Second-order bounds on the double occupancy of C8 in calicene

Calicene, C₈H₆, has the SMILES C1=CC(=C2C=C2)C=C1, whose order numbers its heavy atoms. It is held planar, with these (y, z) in Å and their images under y → −y: C1 (0.73, −2.14), C2 (1.17, −0.85), C3 (0, 0.02), C4 (0, 1.37), C5 (−0.66, 2.64). Hydrogens lie on the outer bisectors, with C–H = 1.09 Å. Ĥ is the Coulomb Hamiltonian of 8 π electrons (46 more are frozen) in 8 orbitals: π₁² π₂² π₃² π₄² of Hartree–Fock (RHF) in cc-pVDZ, and the 4 virtual π combinations closest to the STO-3G space. Its rounded integrals define a finite-basis problem, not the continuum one. Energies are in Eh, with totals counted from E(RHF) = −306.316 Eh. The Fock levels are π₁ −0.542 (30% on C4), π₂ −0.457 (18% each on C1 and C8), π₃ −0.280 (34% on C3), π₄ −0.274 (34% each on C2 and C7), π₅ 0.197 (37% on C4), π₆ 0.234 (50% each on C5 and C6), π₇ 0.398 (34% each on C1 and C8) and π₈ 0.438 (39% on C3). Percentages are uncertified weights of orbitals on atoms and, below, of vectors in excitations i → a of the RHF determinant (only the largest are listed).

ψ is the lowest of 900 ¹A₁ states (in C₂v), and A is the double occupancy of C8, n↑n↓ in its atomic π orbital, averaged over its C₂v images. Operators are projected on these states. Atomic orbitals are the valence STO-3G functions, projected on the active orbitals and Löwdin-orthogonalized. Enclose ⟨A⟩ in ψ with a width quadratic in the error of the trial states φ: configuration interaction truncated by excitation rank. A sharp floor under the second level may be used. Bounds are rounded outwards. Widths are taken from the printed bounds; other table entries, intermediate steps and diagnostics use unrounded values.

As exceptions, shares of the width and ratios quoted in the text come from the printed numbers. The bound s on the sine of φ's angle to ψ is rounded up.

On the ¹A₁ states, verified factorizations give A₋ = 0 ≤ A ≤ A₊ = 1. The second ¹A₁ level (38% π₄ → π₆), rounded down, is β = 0.187. A verified Cholesky factorization of Ĥ − β plus a rank-one term proves that only ψ lies below it (this step needs the whole matrix, and is not timed below). Let E and a be the means in φ, r = (Ĥ − E)φ, σ = ‖r‖ and f = (A − a)φ. By Temple and Eckart, the sine of φ's angle to ψ is at most s = σ/√(σ² + (β − E)²).

For x ⊥ φ, subtracting [Ĥ, |x⟩⟨φ| − |φ⟩⟨x|] from A leaves ⟨A⟩ unchanged since ψ is an eigenstate (the hypervirial theorem). In φ, the mean becomes a′ = a − 2⟨r, x⟩ and the spread ρ = ‖f − Kx‖, where K is Ĥ − E projected off φ. Splitting ψ along and across φ then puts ⟨A⟩ between a′ ∓ 2sρ + s²(A∓ − a′ ∓ 2σ‖x‖), and solving Kx ≈ f removes the term linear in s.

CISDTQ5 has E = −0.0843 and σ = 0.01814, so s = 0.01814/√(0.01814² + 0.2713²) ≈ 0.0668. It has a = 0.19769, ‖f‖ = 0.2644 and ⟨r, f⟩ = 0.000137. On f, K has mean 0.62998 and root mean square 0.66891, so the best multiple is x = (0.62998/0.66891²) f = 1.41 f, with ρ = 0.2644×√(1 − (0.62998/0.66891)²) ≈ 0.0889. With x minimizing ρ among m vectors f, Kf, …:
m | ms | ρ | ‖x‖ | a′ | 2sρ | lower | upper
0 | – | 0.264 | 0 | 0.19769 | 0.0353 | 0.161 | 0.237
1 | 7 | 0.0889 | 0.372 | 0.19731 | 0.0119 | 0.184 | 0.213
2 | 10 | 0.0386 | 0.462 | 0.19735 | 0.00515 | 0.191 | 0.207
4 | 12 | 0.0156 | 0.496 | 0.19733 | 0.00208 | 0.1942 | 0.2031
8 | 15 | 0.00153 | 0.511 | 0.19731 | 0.000204 | 0.1961 | 0.2012
16 | 20 | 1.80×10⁻⁵ | 0.511 | 0.19731 | 2.41×10⁻⁶ | 0.1963 | 0.2010

At m = 8 the bounds are 0.19731 − 0.000204 − 0.00445×(0.197 + 0.019) and 0.19731 + 0.000204 + 0.00445×(0.803 + 0.019). The two terms in ρ are then 8.0% of the width, against 93% at m = 0. The last x is 31% π₃ → π₅, 18% π₄ → π₇ and 12% π₂ → π₅, and its largest contributions to a′ − a are −4.8×10⁻⁵ (π₂² π₃² π₄² → π₅² π₇² π₈²), −3.2×10⁻⁵ (π₁ π₂² π₃ π₄² → π₅ π₆² π₇² π₈) and −3.0×10⁻⁵ (π₁ π₂² π₃ π₄² → π₅² π₆² π₇²).

Diagonalization gives 0.197305, from which these errors are counted. Each row uses the first m within 15% of its best width (before clipping to A's range), and the last column divides its width by 0.0820, the distance from RHF's 0.2793 to the uncertified true 0.1973 (A₋ or A₊ marks a bound no better than that):
φ | dimension | σ | s | error of a | of the last a′ | width at m = 0 | m used | lower | upper | relative width
RHF | 1 | 0.259 | 0.811 | 0.082 | −0.017 | 1.0 | 2 | A₋ | A₊ | 12
CISD | 81 | 0.0959 | 0.341 | 0.013 | 0.00027 | 0.49 | 8 | 0.16 | 0.31 | 1.8
CISDT | 289 | 0.0917 | 0.327 | 0.010 | 0.00023 | 0.46 | 8 | 0.16 | 0.30 | 1.7
CISDTQ | 611 | 0.0221 | 0.0812 | 0.00064 | 4.9×10⁻⁶ | 0.094 | 8 | 0.1956 | 0.2030 | 0.090
CISDTQ5 | 819 | 0.0181 | 0.0668 | 0.00039 | 2.7×10⁻⁶ | 0.076 | 8 | 0.1961 | 0.2012 | 0.062
CISDTQ56 | 891 | 0.00252 | 0.00929 | 7.5×10⁻⁶ | −1.6×10⁻⁸ | 0.010 | 16 | 0.197287 | 0.197375 | 0.0011

From CISD to CISDTQ56, s falls 37-fold, the plain width 49-fold and the corrected one 1700-fold. The RHF value, 0.27932605, is first excluded by CISDTQ, and CISDTQ56 proves that correlation in this space lowers ⟨A⟩ by 0.081951 to 0.082040.

Changing C3–C4 from 1.35 Å (moving its two sides rigidly), with new orbitals, CISDTQ56 gives:
C3–C4 | RHF | range | s | m | ρ | a′ | lower | upper
1.20 Å | 0.272 | [0, 1] | 0.0083 | 16 | 1.2×10⁻⁵ | 0.189994 | 0.189980 | 0.190050
1.50 Å | 0.288 | [0, 1] | 0.011 | 16 | 1.5×10⁻⁵ | 0.20629 | 0.20626 | 0.20638
1.60 Å | 0.295 | [0, 1] | 0.012 | 16 | 2.0×10⁻⁵ | 0.21413 | 0.21410 | 0.21423

So ⟨A⟩ rises at each step from 1.20 Å to 1.60 Å.